¹⁴⁰Ce in the g7/2–d5/2–d3/2–h11/2–s1/2 shell model with a contact force

¹⁴⁰Ce is modelled as eight protons outside an inert ¹³²Sn core, in the finite basis of the orbits 0g7/2, 1d5/2, 1d3/2, 0h11/2 and 2s1/2 at ε = 0, 1, 2.4, 2.8 and 3 MeV. They interact only through the contact force −C b³ δ(r₁ − r₂), for oscillator orbitals of length b, with C = 50 MeV. Bound the ground-state energy E, the lowest of 646,430 levels.

Bounds are rounded outwards (lower ones down, upper ones up). Gaps come from the printed numbers.

Some diagonal elements of the interaction V, in MeV:
g7/2–g7/2, J = 0, 2, 4, 6: −1.91, −0.46, −0.22, −0.11
g7/2–d5/2, J = 1…6: 0, −0.06, 0, −0.14, 0, −0.37
g7/2–d3/2, J = 2…5: −0.54, 0, −0.17, 0
d5/2–d5/2, J = 0, 2, 4: −1.75, −0.40, −0.17
d5/2–d3/2, J = 1…4: 0, −0.20, 0, −0.67
d3/2–d3/2, J = 0, 2: −1.17, −0.23
Between J = 0 pairs in g7/2, d5/2, d3/2, h11/2, s1/2, V ≈ [−1.91, −0.91, −0.74, −2.02, −0.46; −0.91, −1.75, −1.43, −1.05, −0.65; −0.74, −1.43, −1.17, −0.86, −0.53; −2.02, −1.05, −0.86, −2.37, −0.53; −0.46, −0.65, −0.53, −0.53, −1.60].

Average over all determinants of (g7/2)⁸. Pair counts times means of the unrounded V are 28·(−0.2734) for g7/2–g7/2. With Σε = 0, this centroid gives E ≤ −7.65.

H is the sum over 28 pairs of V + (ε₁ + ε₂)/7, whose lowest eigenvalues are at least −5.267 (J = 0⁺), −1.534 (J = 2⁺), −1.350 (J = 0⁺) and −0.738 (J = 4⁺). So E ≥ 28·(−5.267) ≥ −147.48. By Yang's bound one pair state holds at most 8·26/(2·32) = 13/4 pairs, so filling the multiplets gives E ≥ (13/4)·(−5.267) + (65/4)·(−1.534) + (13/4)·(−1.350) + (21/4)·(−0.738) ≥ −50.31.

Minimizing ⟨H⟩ over two-body density matrices that obey necessary conditions gives a lower bound. Coupled to good angular momentum, the matrix has 160 entries. D, Q and G require ⟨O†O⟩ ≥ 0 for O = aa, a†a† and a†a, and T1 and T2 require ⟨O†O + OO†⟩ ≥ 0 for a†a†a† and a†a†a, in blocks labelled by the rank and parity of O. Where a row's optimum clearly violates a block not yet imposed, one is named.
conditions | blocks, largest size | E ≥ | gap | violated eigenvalue | time
D | 17, 9 | −147.474 | 2514% | G(1⁺): −1.9 | 40 ms
DQ | 34, 9 | −147.474 | 2514% | G(1⁺): −1.9 | 0.1 s
DG | 37, 14 | −13.287 | 5.4% | T2(9/2⁺): −0.041 | 0.2 s
DQG | 54, 14 | −13.287 | 5.4% | T2(9/2⁺): −0.041 | 0.3 s
+T1 | 81, 37 | −13.287 | 5.4% | T2(9/2⁺): −0.041 | 2 s
+T2 | 112, 118 | −13.040 | 0.77% | – | 20 s
From above, Hartree–Fock (0.1 s) gives −7.656, seniority 0 (49 states, 70 ms) gives −12.980 and diagonalization in the better parity sector (323,682 states, 30 s) gives −12.999. So −13.040 ≤ E ≤ −12.999 MeV, with the lower bound from the +T2 row, whose own certificate isn't printed. Gaps to that upper bound are shares of 5.349 MeV, the trial state's gain below the centroid.

In the trial state, the DQG certificate's squares make up its gap of 0.288 MeV (D 63%, G 37%). Of its 20 G blocks, these matter most. Listed, from unrounded values, are the lowest eigenvalue at the DQ optimum, the MeV lost if the block is dropped, its squares' value in the trial state, and the main transitions in its leading square.
block | eigenvalue | loss | value | transitions
(1⁺) | −1.90 | 7.6 | 0.004 | 50% h11/2→h11/2, 28% d5/2→d5/2, 7% s1/2→s1/2
(3⁺) | −1.90 | 1.9 | 0.02 | 41% h11/2→h11/2, 28% g7/2→g7/2, 17% d5/2→d5/2
(5⁺) | −1.90 | 0.86 | 0.01 | 67% h11/2→h11/2, 17% g7/2→g7/2, 11% d5/2→g7/2
(2⁻) | −1.51 | 0.15 | 0.01 | 87% h11/2→g7/2, 13% g7/2→h11/2
(2⁺) | −1.78 | 0.039 | 0.01 | 28% d3/2→g7/2, 22% d3/2→d5/2, 16% s1/2→d5/2
(4⁻) | −1.51 | 0.022 | 0.01 | 27% h11/2→d3/2, 27% h11/2→g7/2, 21% d3/2→h11/2
(6⁻) | −1.51 | 0.020 | 0.01 | 68% h11/2→g7/2, 10% h11/2→d3/2, 9% h11/2→d5/2
(4⁺) | −1.78 | 0.013 | 0.01 | 62% d3/2→d5/2, 25% d5/2→d3/2, 5% s1/2→g7/2

The orbits' occupations (uncertified), and the number of pairs in the fullest J = 0 state, with I the total spin:
optimum | g7/2 | d5/2 | d3/2 | h11/2 | s1/2 | pairs | ⟨I²⟩
DQ | 2.54 | 1.66 | 0.96 | 2.42 | 0.41 | 28.00 | −870.7
DQG | 4.77 | 1.57 | 0.46 | 1.06 | 0.14 | 2.69 | 0.0
+T1 | 4.77 | 1.57 | 0.46 | 1.06 | 0.14 | 2.69 | 0.0
+T2 | 4.60 | 1.68 | 0.48 | 1.10 | 0.14 | 2.75 | 0.1
Hartree–Fock | 8.00 | 0 | 0 | 0 | 0 | 1.00 | 0
seniority 0 | 4.52 | 1.72 | 0.50 | 1.12 | 0.14 | 2.78 | 0
diagonalization | 4.55 | 1.70 | 0.49 | 1.11 | 0.14 | 2.77 | 0

With ⟨H⟩ ≤ −12.99 added, the last rung proves that the lowest state has, on average, 4.21 to 5.00 nucleons in g7/2, 1.36 to 2.00 in d5/2, 0.32 to 0.66 in d3/2, 0.87 to 1.35 in h11/2 and 0.06 to 0.24 in s1/2. So g7/2 holds at least 3.00 fewer than the 8 of simple filling.